Temple and Lehmann bounds for a sum of two powers in the s wave

In the continuum in three dimensions, H = −∇² + V(r) (ħ = 1, mass ½), with V(r) = r² − 15/√r. Bound the lowest level E with ℓ = 0, using N-term polynomials in r times r e^(−2.5r) or in r² times r e^(−2r²) as reduced radial functions. Errors are relative to the kinetic energy.

Bounds are rounded outwards (lower ones down, upper ones up), and Temple's parameter ρ is rounded down. Errors and the gap come from the printed numbers.

Temple's bound, E ≥ ⟨H⟩ − σ²/(ρ − ⟨H⟩) with σ² = ⟨H²⟩ − ⟨H⟩², follows from (H − E)(H − ρ) ≥ 0. It needs a ρ above ⟨H⟩ and no higher than the rest of this sector's spectrum. Interval arithmetic shows V ≥ −5.369 − 8.67/r. That Coulomb potential, a constant plus −b/r with b = 8.67, adds −b²/(2n + 2)² to that constant for n nodes. It therefore has its second level at −5.369 − (8.67/4)² ≈ −10.067, so take ρ = −10.1. For reference, node counting gives −15.758815 < E < −15.758814, with a kinetic energy near 5.95. The tables give the N-term Ritz upper bound, that state's variance and Temple bound, and Lehmann's lower bound. Brackets give errors from the middle of the node count's interval.

For u = r e^(−2.5r), Hu/u = 5/r − 15/√r − 6.25 + r². ⟨1/r⟩ = 5/2 = 2.5, ⟨1/√r⟩ = 3√5 √π/8 ≈ 1.486248 and ⟨r²⟩ = 0.48, so ⟨H⟩ ≈ −15.5637. The square is 25/r² − 150/r^(3/2) + 162.5/r + 187.5/√r + 39.0625 + 10r − 30r^(3/2) − 12.5r² + r⁴, so ⟨H²⟩ ≈ 312.50 − 743.12 + 406.25 + 278.67 + 39.06 + 6.00 − 15.61 − 6.00 + 0.58 ≈ 278.33 and σ² ≈ 36.10. Temple subtracts 36.10/5.464 ≈ 6.607.
With u normalized and ru added, the matrices of 1, H and H² are S ≈ [[1, 0.6], [0.6, 0.48]], H ≈ [[−15.5637, −9.41686], [−9.41686, −6.2268]] and G ≈ [[278.33, 126.254], [126.254, 103.843]]. From the unrounded entries, Ritz's equation is λ² + 19.9763λ + 68.6245 ≈ 0. Lehmann's bound, the best Temple bound in the span, is the root below ρ of det(G − ρH − λ(H − ρS)), here λ² − 48.6437λ − 1068.50 ≈ 0.
N | Ritz | its σ² | its Temple bound | Lehmann
1 | −15.56 (3.3%) | 36.1 | −22.18 (108%) | −22.18 (108%)
2 | −15.56 (3.3%) | 31.24 | −21.29 (93%) | −16.43 (11%)
3 | −15.729 (0.50%) | 6.75 | −16.93 (20%) | −16.01 (4.2%)
4 | −15.7572 (0.027%) | 1.48 | −16.02 (4.4%) | −15.852 (1.6%)
6 | −15.75858 (0.0039%) | 0.700 | −15.89 (2.2%) | −15.807 (0.81%)
8 | −15.75870 (0.0019%) | 0.450 | −15.839 (1.3%) | −15.788 (0.49%)
At N = 8 (80 ms), the Ritz state's innermost 1% of probability carries 98% of σ², and its outermost 1% carries under 1%. The node count's ρ = −7.24 would take Lehmann's bound to −15.7681 (0.16%).

For u = r e^(−2r²), Hu/u = −15/√r + 12 − 15r². ⟨1/√r⟩ ≈ 1.446409 and ⟨r²⟩ = 3/8 = 0.375, so ⟨H⟩ ≈ −15.3211. The square is 225/r − 360/√r + 144 + 450r^(3/2) − 360r² + 225r⁴, so ⟨H²⟩ ≈ 507.771 − 520.707 + 144.000 + 203.401 − 135.000 + 52.734 ≈ 252.20 and σ² ≈ 17.46. Temple subtracts 17.46/5.221 ≈ 3.344.
Adding r²u gives S ≈ [[1, 0.375], [0.375, 0.234375]], H ≈ [[−15.3211, −5.79567], [−5.79567, −2.57745]] and G ≈ [[252.199, 93.5986], [93.5986, 39.8035]]. From the unrounded entries, Ritz's equation is λ² + 19.4303λ + 62.9295 ≈ 0. Lehmann's is λ² + 16.5009λ − 38.4074 ≈ 0.
N | Ritz | its σ² | its Temple bound | Lehmann
1 | −15.32 (7.4%) | 17.46 | −18.67 (49%) | −18.67 (49%)
2 | −15.32 (7.4%) | 17.25 | −18.63 (48%) | −18.57 (47%)
3 | −15.639 (2.0%) | 11.0 | −17.63 (31%) | −17.28 (26%)
4 | −15.65 (1.8%) | 10.5 | −17.55 (30%) | −17.27 (25%)
6 | −15.710 (0.82%) | 7.81 | −17.11 (23%) | −16.88 (19%)
8 | −15.730 (0.48%) | 6.26 | −16.85 (18%) | −16.68 (15%)
At N = 8 (90 ms), the Ritz state's innermost 1% of probability carries 68% of σ², and its outermost 1% carries 2%.

With ρ = −10.1, the tables give at best −15.788 ≤ E ≤ −15.75870, a gap of 0.49%.